Ground-state bootstrap of a loop of three Josephson junctions

Superconducting islands 1 and 2 and the ground, 0, are joined by the junctions 1–0 (area 2), 1–2 (flux phase π/2) and 2–0 (area 0.5). A junction of the default area, 1, has capacitance C and Josephson energy 3, in units of e²/2C. A further capacitance 2C joins 1–2. H = 4nᵀc⁻¹n + V, where c is the capacitance matrix in units of C, nⱼ = −i ∂/∂φⱼ counts Cooper pairs, with no cut-off, and
  V = −6 cos φ₁ − 1.5 cos φ₂ + 3 sin(φ₁ − φ₂).
Bound the ground energy E₀ on both sides.

Bounds, including derived ones, are rounded outwards (lower ones down, upper ones up). Gaps and growth factors come from the printed numbers.

Here c = [5, −3; −3, 3.5], so the charging energy is (28n₁² + 48n₁n₂ + 40n₂²)/17. For an angle θ, write i[H, θ] = 2κm with [θ, m] = i, and V′ = i[m, V]. The stationarity of m sin tθ is the recursion 2κt⟨m cos tθ m⟩ = ⟨V′ sin tθ⟩ − ½κt³⟨cos tθ⟩. For instance, at t = 1:
  θ = φ₁: κ = 28/17, m = (7n₁ + 6n₂)/7, V′ = (42 sin φ₁ + 9 sin φ₂ + 3 cos(φ₁ − φ₂))/7
    ⟨m cos θ m⟩ = (714 − 196⟨cos φ₁⟩ + 51⟨sin φ₂⟩ − 714⟨cos 2φ₁⟩ − 153⟨cos(φ₁ + φ₂)⟩ + 153⟨cos(φ₁ − φ₂)⟩ + 51⟨sin(2φ₁ − φ₂)⟩)/784
  θ = φ₁ − φ₂: κ = 20/17, m = 0.2n₁ − 0.8n₂, V′ = 1.2 sin φ₁ − 1.2 sin φ₂ + 3 cos(φ₁ − φ₂)
    ⟨m cos θ m⟩ = (102⟨cos φ₁⟩ + 102⟨cos φ₂⟩ − 100⟨cos(φ₁ − φ₂)⟩ − 102⟨cos(2φ₁ − φ₂)⟩ − 102⟨cos(φ₁ − 2φ₂)⟩ + 255⟨sin(2φ₁ − 2φ₂)⟩)/400
  θ = φ₂: κ = 40/17, m = 0.6n₁ + n₂, V′ = 3.6 sin φ₁ + 1.5 sin φ₂ − 1.2 cos(φ₁ − φ₂)
    ⟨m cos θ m⟩ = (255 − 204⟨sin φ₁⟩ − 400⟨cos φ₂⟩ − 612⟨cos(φ₁ + φ₂)⟩ + 612⟨cos(φ₁ − φ₂)⟩ − 255⟨cos 2φ₂⟩ + 204⟨sin(φ₁ − 2φ₂)⟩)/1600

For a real periodic F, H is the local energy ε = (H exp F)/exp F plus a positive form in the operators ∂ⱼ − ∂ⱼF. Take
  F = 1.2 cos φ₁ + 0.2 cos φ₂ − 0.8 sin(φ₁ − φ₂)
  ∂₁F = −1.2 sin φ₁ − 0.8 cos(φ₁ − φ₂)
  ∂₂F = −0.2 sin φ₂ + 0.8 cos(φ₁ − φ₂)
  ε = (−1368 − 3420 cos φ₁ + 128 sin φ₁ − 875 cos φ₂ − 192 sin φ₂ + 1008 cos 2φ₁ + 288 cos(φ₁ + φ₂) − 288 cos(φ₁ − φ₂) + 1750 sin(φ₁ − φ₂) + 40 cos 2φ₂ − 192 sin(2φ₁ − φ₂) − 128 sin(φ₁ − 2φ₂) − 320 cos(2φ₁ − 2φ₂))/850
A sum of squares proves ε ≥ −6.69, so E₀ ≥ −6.69. With more harmonics,
  F = 1.53 cos φ₁ + 0.27 cos φ₂ − 0.09 cos 2φ₁ − 0.01 cos(φ₁ + φ₂) + 0.11 cos(φ₁ − φ₂) − 1.08 sin(φ₁ − φ₂) + 0.04 cos(2φ₁ − 2φ₂)
  ε = (−232695 − 258756 cos φ₁ + 23328 sin φ₁ − 72888 cos φ₂ − 33048 sin φ₂ + 113529 cos 2φ₁ − 648 sin 2φ₁ + 44168 cos(φ₁ + φ₂) + 3888 sin(φ₁ + φ₂) − 39920 cos(φ₁ − φ₂) + 138360 sin(φ₁ − φ₂) + 7512 cos 2φ₂ − 648 sin 2φ₂ − 38556 cos 3φ₁ − 9810 cos(2φ₁ + φ₂) + 7470 cos(2φ₁ − φ₂) − 33048 sin(2φ₁ − φ₂) − 864 cos(φ₁ + 2φ₂) − 72 cos(φ₁ − 2φ₂) − 23328 sin(φ₁ − 2φ₂) + 2268 cos 4φ₁ + 468 cos(3φ₁ + φ₂) − 348 cos(3φ₁ − φ₂) + 3888 sin(3φ₁ − φ₂) + 29 cos(2φ₁ + 2φ₂) − 41715 cos(2φ₁ − 2φ₂) − 11880 sin(2φ₁ − 2φ₂) − 48 cos(φ₁ − 3φ₂) + 2448 cos(3φ₁ − 2φ₂) + 1728 cos(2φ₁ − 3φ₂) − 288 cos(4φ₁ − 2φ₂) + 880 cos(3φ₁ − 3φ₂) − 8640 sin(3φ₁ − 3φ₂) + 320 cos(4φ₁ − 4φ₂))/85000
Now ε ≥ −6.23, so E₀ ≥ −6.23.

At level L, an operator O combines products of up to L of V's exponentials, and of up to L − 1 with one nⱼ. Every state has ⟨O†O⟩ ≥ 0, and the ground state is stationary and has ⟨O†[H, O]⟩ ≥ 0 too. The least and greatest ⟨H⟩ that they allow bound E₀, by exactly checked semidefinite duals. The gap is from the lower bound to the best trial energy, relative to the zero-point energy, E₀ − min V ≈ 3.55.

L | operators | lower, from ⟨O†O⟩ alone | lower | upper | gap | seconds
1 | 9 | −6.26 | −6.21 | none | 0.075 | 0.07
2 | 33 | −5.964 | −5.9493 | −5.25 | 0.0013 | 1

Trial states give E₀ ≤ −5.19 (a product state) and E₀ ≤ −5.9447 (all |nⱼ| ≤ 15). With constraints left out at level 2:

restriction | lower | distance from the best trial energy grows by
only multiples of one term's angle | −5.9502 | ×1.2
⟨O†[H, O]⟩ ≥ 0 only at level 1, stationarity kept | −5.963 | ×4.0
no product of two exponentials | −5.973 | ×6.2
no new operator uses φ₁ | −5.968 | ×5.1
no new operator uses φ₂ | −5.9511 | ×1.4

The constraints bound other means too. The last two columns are uncertified.

mean of | certified at level 2, with ⟨H⟩ ≤ the trial energy | an optimum of ⟨O†O⟩ ≥ 0 at level 1 | product state
cos φ₁ | [0.8051, 0.8081] | 0.81 | 0.83
sin(φ₁ − φ₂) | [−0.7368, −0.7303] | −0.74 | −0.50
cos φ₂ | [0.3706, 0.3739] | 0.37 | 0.41
n₁² | [1.002, 1.019] | 0.84 | 0.70
n₁n₂ | [−0.462, −0.445] | −0.37 | 0 within 10⁻⁴
cos(φ₁ − φ₂) | [0.2896, 0.2925] | 0.29 | 0.27
n₂² | [0.532, 0.552] | 0.44 | 0.31

With a flux phase of 0 on junction 1–2 instead, level 2 and a trial state put E₀ in [−6.6942, −6.6896], lower by at least 0.740. With a flux phase of π on junction 1–2 instead, level 2 and a trial state put E₀ in [−4.7626, −4.7577], higher by at least 1.18. The harmonic approximation min V + ½Σω, with min V ≈ −9.491 and ω ≈ 2.86, 4.66, gives −5.731, which is provably too high.